Bounds on the singular moments of Fe²⁴⁺ in its 2³P state

Fe²⁴⁺ has H = −½∇₁² − ½∇₂² − 26/r₁ − 26/r₂ + 1/r₁₂, in atomic units, in the continuum, with a fixed nucleus. ψ is its lowest ³P state of odd parity, 2³P. Enclose ⟨1/r₁² + 1/r₂²⟩ and ⟨1/r₁₂²⟩, using Hylleraas trial functions φ: exponentials times polynomials in r₁, r₂ and r₁₂, integrated in interval arithmetic. Bounds are rounded outwards. Widths are taken from the printed bounds; other table entries, intermediate steps and diagnostics use unrounded values.

Temple's L and the floor β are rounded down. The table's values of τ and the margins after “within” are rounded up.

Dropping the repulsion lowers every level, so the second ³P level of Fe²⁴⁺ is above the bare 1s3p energy, β = −338(1 + 1/9) = −3380/9 ≈ −375.56. The 286-term function has the energy U = −416.704730080 and variance 8.61×10⁻⁵, so Temple gives L = U − 8.61×10⁻⁵/41.15 ≈ −416.70473218.

φ = z₂ exp(−26r₁ − 12.5r₂) − (1 ↔ 2) has E ≈ −416.687538, so by Eckart its angle to the 2³P state has tan θ ≤ τ = √((E − L)/(β − E)) = √(0.017194/41.132) ≈ 0.02045. Half of the kinetic energy T binds each electron by at most 676, so T ≤ 2(H + 1352). The error δ = φ − ψ cos θ has ‖δ‖² = sin²θ and carries all of φ's excess energy, so ⟨δ|T|δ⟩ ≤ 2(0.0172 + 0.000418×935.3) ≈ 0.82. For A ≥ 0, √⟨A⟩ obeys the triangle inequality.

For A = 1/r₁² + 1/r₂², φ's direct term is 16849/12 and its exchange term 0, so the mean is a ≈ 1404. Hardy's inequality gives A ≤ 8T, so cos θ √⟨A⟩ is within √(8×0.816) ≈ 2.56 of √a = 37.47, and ⟨A⟩ lies in [1210, 1610].

For A = 1/r₁₂², φ's direct term is 55.34 and its exchange term −14.05, so the mean is a ≈ 41.29. Hardy's inequality in the relative coordinate, in which a triplet is odd, gives A ≤ 4T/9, so cos θ √⟨A⟩ is within √((4/9)×0.816) ≈ 0.603 of √a = 6.426, and ⟨A⟩ lies in [33.9, 49.5].

Each row takes the same L, and all terms up to a total degree, with the exponents (26, 12.5) from degree 1 and (28.5, 15.5) from degree 6. The coefficients minimize E, but at degree 1 they are then rounded to two digits:
degree | terms | seconds | E − L | τ | ⟨1/r₁² + 1/r₂²⟩ in φ | in ψ | ⟨1/r₁₂²⟩ in φ | in ψ
0 | 1 | 0.63 (mostly shared set-up) | 0.0172 | 0.0205 | 1404 | [1210, 1610] | 41.29 | [33.9, 49.5]
1 | 4 | 0.13 | 0.00233 | 0.00753 | 1401 | [1330, 1480] | 41.80 | [38.9, 44.8]
2 | 10 | 0.22 | 0.000396 | 0.00311 | 1402 | [1372, 1431] | 41.76 | [40.5, 43.0]
3 | 20 | 0.28 | 7.23×10⁻⁵ | 0.00133 | 1402 | [1389, 1415] | 41.75 | [41.2, 42.3]
4 | 35 | 0.57 | 1.72×10⁻⁵ | 0.000646 | 1401.7 | [1395, 1408] | 41.750 | [41.50, 42.00]
6 | 84 | 2.6 | 2.39×10⁻⁶ | 0.000242 | 1401.7 | [1399.4, 1404.0] | 41.749 | [41.65, 41.85]
8 | 165 | 7.7 | 2.13×10⁻⁶ | 0.000228 | 1401.7 | [1399.5, 1403.9] | 41.749 | [41.66, 41.84]
10 | 286 | 23 | 2.09×10⁻⁶ | 0.000226 | 1401.7 | [1399.6, 1403.9] | 41.749 | [41.66, 41.84]

The last intervals are 0.31% and 0.43% of their middles wide. From degree 6 on, most of E − L is Temple's own gap U − L, so that only a better L would help much. What follows uses the last row. The inequality of Hoffmann-Ostenhof and Thirring turns the first into a bound on the density at the nucleus: ρ(0) ≤ 26×1403.9/(2π) ≈ 5810. Without the repulsion, ρ(0) would be 17576/π ≈ 5595, which this does not exclude.